A particle in a polyomino of 20 squares

· A B · · ·
· C D E · ·
F G H I J ·
K L M N O P
Q R · · · ·
S T · · · ·

A to T are unit squares. Bound the lowest eigenvalue λ of the continuum −∇² in the lettered region, with ψ = 0 on its walls. Then bound the probabilities of some well-occupied squares.

Bounds, including those on probabilities, are rounded outwards (lower ones down, upper ones up). Gaps and the probabilities' ranges come from the printed bounds.

Enlarging the region lowers λ, so the enclosing 6×6 box gives λ ≥ π²(1/36 + 1/36) ≥ 0.5483. Rounding it into a disc of the same area 20 also lowers it (Faber–Krahn), so λ ≥ 2.4048²π/20 ≥ 0.9084. Along a wall-to-wall chord of length ℓ, the kinetic energy is at least π²/ℓ² per unit probability. Summed over the axis-parallel chords through a point, 1/ℓ² is 1/36 + 1/36 = 1/18 in L; 1/36 + 1/25 = 61/900 in G; 1/36 + 1/16 = 13/144 in K and M; 1/25 + 1/16 = 41/400 in F and H; 1/36 + 1/9 = 5/36 in C and N; 1/25 + 1/9 = 34/225 in I; and no less in A, B, D, E, J, O, P, Q, R, S and T. So λ ≥ π²/18 ≥ 0.5483.

The inscribed 3×3 rectangle CDEGHILMN gives λ ≤ 2π²/9 ≤ 2.194. A better trial state mixes the normalized ground states of four rectangles, each extended by zero: u₁ on CDEGHILMN (3×3, level 2.194), u₂ on FGHIJKLMNO (5×2, level 2.863), u₃ on ABCDGHLM (2×4, level 3.085) and u₄ on FGKLQRST (2×4, level 3.085). Where they overlap, (∫uᵢuⱼ, ∫∇uᵢ·∇uⱼ) is (0.733, 1.10) for u₁u₂; (0.722, 1.24) for u₁u₃; (0.0823, −0.309) for u₁u₄; (0.442, 0.448) for u₂u₃; (0.273, 0.277) for u₂u₄; (0.101, −0.312) for u₃u₄. These are rounded to the safe side, and ψ = 10u₁ + 5u₂ + 4u₃ + 6u₄ has ∫ψ² ≥ 356.844 and ∫|∇ψ|² ≤ 643.079, so λ ≤ 1.803.

Hersch's method gives each shared edge its own number p, and adds p∫ψ² over that edge to the energy on one side and −p∫ψ² on the other, which changes nothing in total. Each square then separates into intervals with these Robin coefficients at their ends (∞ at walls), and λ is at least the lowest square's level. The table gives each interval's two coefficients and its ground state, with rounded constants and coordinates measured within the square, and adds up the exact levels, each rounded down.

square | x ends: ground state | y ends: ground state | level ≥
A | (∞, −0.51): sin(1.15x) | (−0.97, ∞): sin(0.299(1−y)) | 1.333 + 0.089 = 1.422
B | (0.51, ∞): sin(1.84(1−x)) | (−1.58, ∞): sinh(1.40(1−y)) | 3.389 − 1.956 = 1.433
C | (∞, −0.32): sin(1.34x) | (−0.69, 0.97): sinh(0.597(1−y) + 0.72) | 1.783 − 0.357 = 1.426
D | (0.32, 0.79): cos(0.988x − 0.31) | (−0.37, 1.58): sin(0.665(1−y) + 0.40) | 0.975 + 0.441 = 1.416
E | (−0.79, ∞): sin(0.777(1−x)) | (−0.71, ∞): sin(0.906(1−y)) | 0.604 + 0.821 = 1.425
F | (∞, −1.35): sinh(1.06x) | (0.04, ∞): sin(1.60(1−y)) | −1.127 + 2.546 = 1.419
G | (1.35, −0.22): sin(0.773x + 0.52) | (0.23, 0.69): cos(0.902y − 0.25) | 0.598 + 0.814 = 1.412
H | (0.22, 0.45): cos(0.790x − 0.27) | (0.48, 0.37): cos(0.889y − 0.49) | 0.623 + 0.790 = 1.413
I | (−0.45, 1.5): sin(0.526(1−x) + 0.34) | (0.55, 0.71): cos(1.06y − 0.48) | 0.276 + 1.133 = 1.409
J | (−1.5, ∞): sinh(1.29(1−x)) | (0.33, ∞): sin(1.76(1−y)) | −1.659 + 3.085 = 1.426
K | (∞, −0.66): sin(0.976x) | (0.61, −0.04): cos(0.675y − 0.73) | 0.953 + 0.456 = 1.409
L | (0.66, 0.26): cos(0.908x − 0.63) | (1.36, −0.23): sin(0.766y + 0.51) | 0.823 + 0.586 = 1.409
M | (−0.26, 0.36): sin(0.0787(1−x) + 0.22) | (∞, −0.48): sin(1.19y) | 0.006 + 1.407 = 1.413
N | (−0.36, 0.89): sin(0.422(1−x) + 0.44) | (∞, −0.55): sin(1.11y) | 0.177 + 1.234 = 1.411
O | (−0.89, 2.92): sinh(0.585(1−x) + 0.20) | (∞, −0.33): sin(1.33y) | −0.343 + 1.761 = 1.418
P | (−2.92, ∞): sinh(2.90(1−x)) | (∞, ∞): sin(πy) | −8.425 + 9.869 = 1.444
Q | (∞, −0.45): sin(1.22x) | (1.38, −0.61): sinh(0.239y + 0.18) | 1.479 − 0.058 = 1.421
R | (0.45, ∞): sin(1.81(1−x)) | (1.27, −1.36): cosh(1.37y + 1.7) | 3.290 − 1.868 = 1.422
S | (∞, 0.09): sin(1.63x) | (∞, −1.38): sinh(1.11y) | 2.644 − 1.231 = 1.413
T | (−0.09, ∞): sin(1.51(1−x)) | (∞, −1.27): sinh(0.925y) | 2.284 − 0.856 = 1.428

Hence λ ≥ 1.409, set by I, K and L. Subdividing tightens this. Each row below uses the optimal p on its grid for the lower bound, and Rayleigh–Ritz with piecewise biquadratic functions for the upper one. Graded parts grow as 1:3:5:… from both ends.

parts per side | numbers p | functions | lower | upper | gap/upper | time
1 | 28 | 57 | 1.415 | 1.558 | 9.2% | 9 ms
2 equal | 136 | 273 | 1.473 | 1.544 | 4.6% | 20 ms
4 equal | 592 | 1185 | 1.506 | 1.539 | 2.1% | 60 ms
8 equal | 2464 | 4929 | 1.522 | 1.537 | 0.98% | 0.2 s
8 graded | 2464 | 4929 | 1.5278 | 1.5355 | 0.50% | 0.2 s
16 graded | 10048 | 20097 | 1.5330 | 1.5353 | 0.15% | 1.2 s

The certificate's 1.409 closes 80% of the gap between Faber–Krahn's 0.9084 and the upper bound 1.5353.

Add a potential ±v where the ground state has probability P. As a trial state it gives λ(±v) ≤ λ ± vP, so with λ ≤ 1.5353, Hersch's lower bounds on λ(+v) and λ(−v) confine P.

place | v | λ(+v) ≥ | λ(−v) ≥ | proved range of P | best trial state
H | 0.5 | 1.6479 | 1.4034 | 22.5% to 26.4% | 24.5%
G | 0.5 | 1.6013 | 1.4513 | 13.2% to 16.8% | 14.9%
D | 0.5 | 1.5849 | 1.4682 | 9.9% to 13.5% | 11.6%
I | 0.5 | 1.5785 | 1.4746 | 8.6% to 12.2% | 10.3%